Quantum bond vibrations in a C₁₃H₁₁⁺ skeleton with two six-membered rings

In a Su–Schrieffer–Heeger model without Coulomb terms, 12 π electrons in all, each of spin ½, move on 13 carbon atoms, bonded along 1–2–3–4–5–6–7–8–3, 5–13, 6–12–11–10–9–7. The one-electron matrix h has −t on each of the 14 bonds, and each t is the coordinate of its own untruncated oscillator, with the potential (t − 1)²/κ and the quantum ω. In units of an unstrained bond's hopping, κ = 0.5 and ω = 0.1. Enclose the ground energy E, counted from the free oscillators' zero-point energy.

Bounds are rounded outwards (lower ones down, upper ones up), and both terms of a bond's energy are rounded so as to lower it. The tables' gaps come from the printed numbers.

At t = 1, det(x + h) = x(x¹² − 14x¹⁰ + 72x⁸ − 173x⁶ + 202x⁴ − 107x² + 20). The occupied Hückel levels are −2.388, −1.823, −1.539, −1.202, −0.863, −0.643, which before rounding give −16.918. A Lewis structure that doubles 1–2, 3–8, 5–13, 6–12, 7–9, 10–11, at t = 1.5, gives E ≤ −6·2.5 = −15.

At any geometry the electrons' energy is at least −tr|X| − μ, with X = h − μ, and tr|X| ≤ tr(A + XA⁻¹X)/2 for every matrix A > 0. That is quadratic in the t's, so H lies above a set of softened harmonic oscillators. For μ = 0 and a diagonal A, each atom adds −A/2. A bond gains −ct², with c the mean of 1/A on its two atoms, and its ground energy is −c/(1 − κc) + (ω/2)(√(1 − κc) − 1).
A = 2, as in McClelland's bound, gives E ≥ −13·1 − 14(0.6667 + 0.0067) = −22.4276. Better, take A = 1.4 on the two atoms with one bond, 1.9 on the seven atoms with two bonds and 2.3 on the four atoms with three bonds:
one bond of type 1–2: c = 165/266, 1 − κc = 367/532, energy −0.8992 − 0.0085
one bond of type 1–3: c = 185/322, 1 − κc = 459/644, energy −0.8062 − 0.0078
three bonds of type 2–2: c = 10/19, 1 − κc = 14/19, energy −0.7143 − 0.0071
seven bonds of type 2–3: c = 210/437, 1 − κc = 332/437, energy −0.6326 − 0.0065
two bonds of type 3–3: c = 10/23, 1 − κc = 18/23, energy −0.5556 − 0.0058
So E ≥ −(2·1.4 + 7·1.9 + 4·2.3)/2 − 1·0.9077 − 1·0.814 − 3·0.7214 − 7·0.6391 − 2·0.5614 = −22.1324.

From above, relaxing the bonds to t = 1 + κp, with p the bond order, moves the levels to −3.06, −2.38, −1.99, −1.58, −1.18, −0.94, at an elastic cost of 2.686. From the unrounded levels, that determinant gives E ≤ −19.590, and mixing in states with one phonon and one electron–hole pair gives E ≤ −19.626 (30 ms). The unrounded levels' HOMO–LUMO gap goes from 0.643 to 0.941. The tables give upper minus lower bound relative to the upper bound's gain over Hückel, here 2.708. The choice A = |X|, with μ at the Fermi level, makes the inequality exact at one geometry. At the relaxed one its diagonal is 1.37, 1.78, 2.07, 1.60, 2.12, 1.99, 2.07, 1.61, 1.70, 1.78, 1.76, 1.73, 1.17. The first two rows are worked above, and each later bound is a separate certificate with a full matrix A.
A | E ≥ | gap
a number | −22.4276 | 103%
by number of bonds | −22.1324 | 93%
|X| with every t ≈ 1.30 | −19.865 | 8.8%
|X| at the relaxed geometry | −19.749 | 4.5%
optimized (50 ms) | −19.745 | 4.4%

At the relaxed geometry the comparison potential touches the true one and is convex, so for classical nuclei that geometry is the global minimum (to 10⁻⁶ in energy). The optimized A leaves frequencies of 0.62, 0.70, 0.72, 0.73, 0.74, 0.77, 0.79, 0.80, 0.81, 0.83, 0.85, 0.86, 0.87, 0.88 times ω. Against the determinant it loses 0.155, 1.7% of that in the potential's minimum and 98.3% in zero-point energy, while the phonon admixture gains 0.036. Uncertified:
bonds | Hückel p | relaxed t | mean t in the lower bound
1–2 | 0.91 | 1.47 | 1.46
2–3 | 0.40 | 1.18 | 1.18
3–4 | 0.61 | 1.32 | 1.31
3–8 | 0.61 | 1.31 | 1.31
4–5 | 0.54 | 1.26 | 1.26
5–6 | 0.43 | 1.20 | 1.20
5–13 | 0.68 | 1.36 | 1.36
6–7 | 0.53 | 1.27 | 1.27
6–12 | 0.61 | 1.31 | 1.30
7–8 | 0.55 | 1.27 | 1.27
7–9 | 0.56 | 1.27 | 1.27
9–10 | 0.71 | 1.36 | 1.36
10–11 | 0.62 | 1.30 | 1.30
11–12 | 0.69 | 1.35 | 1.34

one change | range of relaxed t | E ≥, relaxed A | E ≥, optimized A | E ≤ | gap
ω = 0.03 | as above | −19.638 | −19.638 | −19.601 | 1.4%
ω = 0.3 | as above | −20.066 | −20.040 | −19.687 | 13%
ω = 0.5 | as above | −20.383 | −20.320 | −19.739 | 21%
ω = 1 | as above | −21.175 | −20.977 | −19.843 | 39%
κ = 0.1 | 1.04 to 1.09 | −17.487 | −17.486 | −17.458 | 5.2%
κ = 0.2 | 1.08 to 1.18 | −18.053 | −18.052 | −18.000 | 4.8%
κ = 0.3 | 1.11 to 1.28 | −18.619 | −18.617 | −18.541 | 4.7%
κ = 1.2 | 1.35 to 2.15 | unstable | −23.690 | −23.436 | 3.9%
κ = 1.5 | 1.41 to 2.44 | unstable | −25.391 | −25.077 | 3.8%